Partition function of an Ising spin glass on a random cubic graph

Spins σ = ±1 on sites a to l have H = −ΣJσσ′ over 18 bonds.
J = 1: ab, bl, cg, ch, dg, dh, di, fh, fi, kl
J = −1: ai, aj, bg, ck, ef, ej, ek, jl
Bound ln Z at kT = 1.

Bounds are rounded outwards (lower ones down, upper ones up), and the gaps between them come from the printed numbers.

As a trial state, keep only the tree ab, bg, bl, cg, dg, dh, di, ef, fh, jl, kl. Correlations multiply along it, with t = tanh(1) = 0.7616, so the other bonds' J⟨σσ⟩ are: ai via bgd, t⁴; aj via bl, t³; ch via gd, t³; ck via gbl, t⁴; ej via fhdgbl, t⁷; ek via fhdgbl, −t⁷; fi via hd, t³. Gibbs–Bogoliubov adds (3t³ + 2t⁴)/T to 12 ln 2 + 11 ln cosh(1), so ln Z ≥ 15.087. Retuning the tree's correlations gives 16.941, with dg moving most, to 0.996.

If a random tree contains each bond with probability ρ, then H is the mean of tree models with couplings J/ρ, and convexity bounds ln Z from above. With the two trees
ab, ai, aj, ch, ck, dg, dh, di, ef, ej, jl
ai, bg, bl, cg, dg, di, ej, ek, fh, fi, kl
equally likely, ln Z ≤ 12 ln 2 + 7 ln cosh(2) + 4 ln cosh(1) ≤ 19.328. Over all 8,640 spanning trees, ρ is the effective resistance: 7/12 on dh, jl; 3/5 on ab, cg, ek, fi; 73/120 on aj, bl, ch, dg, di, ej, fh, kl; 77/120 on ai, bg, ck, ef. That gives 19.105.

Any n sites can hold Σρ ≤ n − 1, and within that limit the best ρ evens out |J|/ρ. The densest part is the whole graph, with Σ|J| = 18 for eleven tree bonds. So ln Z ≤ 12 ln 2 + 11 ln cosh(18/11) ≤ 19.103, whatever the signs.

Splitting Z by the relative signs of some spins merges them into one, which feels the sum of their fields. Each line bounds one branch's ln Z with its own best ρ, after any constant ΣJσσ′/T among the merged spins.
e = l: field b − f − 2j; 11 ln 2 + ln cosh(2) + 8 ln cosh(13/8) + ln cosh(1) ≤ 17.1426
e = −l: field −b − f − 2k; 11 ln 2 + ln cosh(2) + 8 ln cosh(13/8) + ln cosh(1) ≤ 17.1426
e = l = a: field 2b − f − i − 3j; 10 ln 2 + ln cosh(3) + ln cosh(2) + 6 ln cosh(5/3) + ln cosh(1) ≤ 17.05102
e = l = −a: field −f + i − j; 10 ln 2 + 6 ln cosh(3/2) + 3 ln cosh(1) ≤ 13.36546
e = −l = a: field −f − i − j − 2k; 10 ln 2 + ln cosh(2) + 6 ln cosh(5/3) + 2 ln cosh(1) ≤ 15.17547
e = −l = −a: field −2b − f + i + j − 2k; 10 ln 2 + 2 ln cosh(2) + 6 ln cosh(11/6) + ln cosh(1) ≤ 17.00782
e = l = a = f: field 2b + h − 3j; −1 + 9 ln 2 + ln cosh(3) + ln cosh(2) + 4 ln cosh(3/2) + 2 ln cosh(1) ≤ 13.1620
e = l = a = −f: field 2b − h − 2i − 3j; 1 + 9 ln 2 + ln cosh(3) + 2 ln cosh(2) + 4 ln cosh(7/4) + ln cosh(1) ≤ 16.9779
e = l = −a = f: field h + 2i − j; −1 + 9 ln 2 + ln cosh(2) + 4 ln cosh(3/2) + 3 ln cosh(1) ≤ 11.2865
e = l = −a = −f: field −h − j; 1 + 9 ln 2 + 3 ln cosh(4/3) + 5 ln cosh(1) ≤ 11.5294
e = −l = a = f: field h − j − 2k; −1 + 9 ln 2 + ln cosh(2) + 4 ln cosh(3/2) + 3 ln cosh(1) ≤ 11.2865
e = −l = a = −f: field −h − 2i − j − 2k; 1 + 9 ln 2 + 2 ln cosh(2) + 4 ln cosh(7/4) + 2 ln cosh(1) ≤ 15.1024
e = −l = −a = f: field −2b + h + 2i + j − 2k; −1 + 9 ln 2 + 7 ln cosh(2) + ln cosh(1) ≤ 14.9472
e = −l = −a = −f: field −2b − h + j − 2k; 1 + 9 ln 2 + 2 ln cosh(2) + 4 ln cosh(7/4) + 2 ln cosh(1) ≤ 15.1024
The table sums Z over these branches and those of further splits, giving each its own retuned tree for the lower bound. The spins are picked greedily for the upper bound, in an untimed search. Gaps are relative to ln Z − 12 ln 2, which by enumeration is 8.740.
spins merged | ln Z ≥ | ln Z ≤ | gap | time
el | 17.003 | 17.836 | 9.5% | 0.1 s
ela | 17.032 | 17.810 | 8.9% | 0.2 s
elaf | 17.038 | 17.364 | 3.7% | 0.3 s
elafc | 17.053 | 17.241 | 2.2% | 0.4 s
elafcb | 17.056 | 17.103 | 0.54% | 0.5 s
elafcbd | 17.058 | 17.059 | 0.011% | 0.1 s

Of four rings of 4 bonds, ejlk is frustrated; of four rings of 5 bonds, chfek is frustrated. Enumeration gives the levels −16 (×2), −14 (×4), −12 (×8), −10 (×52), … and ln Z = 17.058. Bethe's choice ρ = 1 gives 16.126, which the bounds already show to be too low. At other temperatures, without branching, ln Z is bounded as follows.
T | tree ≥ | exact | reweighted ≤
4 | 8.67 | 8.88 | 9.22
2 | 10.01 | 10.62 | 11.65
1/2 | 32.72 | 32.73 | 36.71
1/4 | 64.69 | 64.69 | 72.70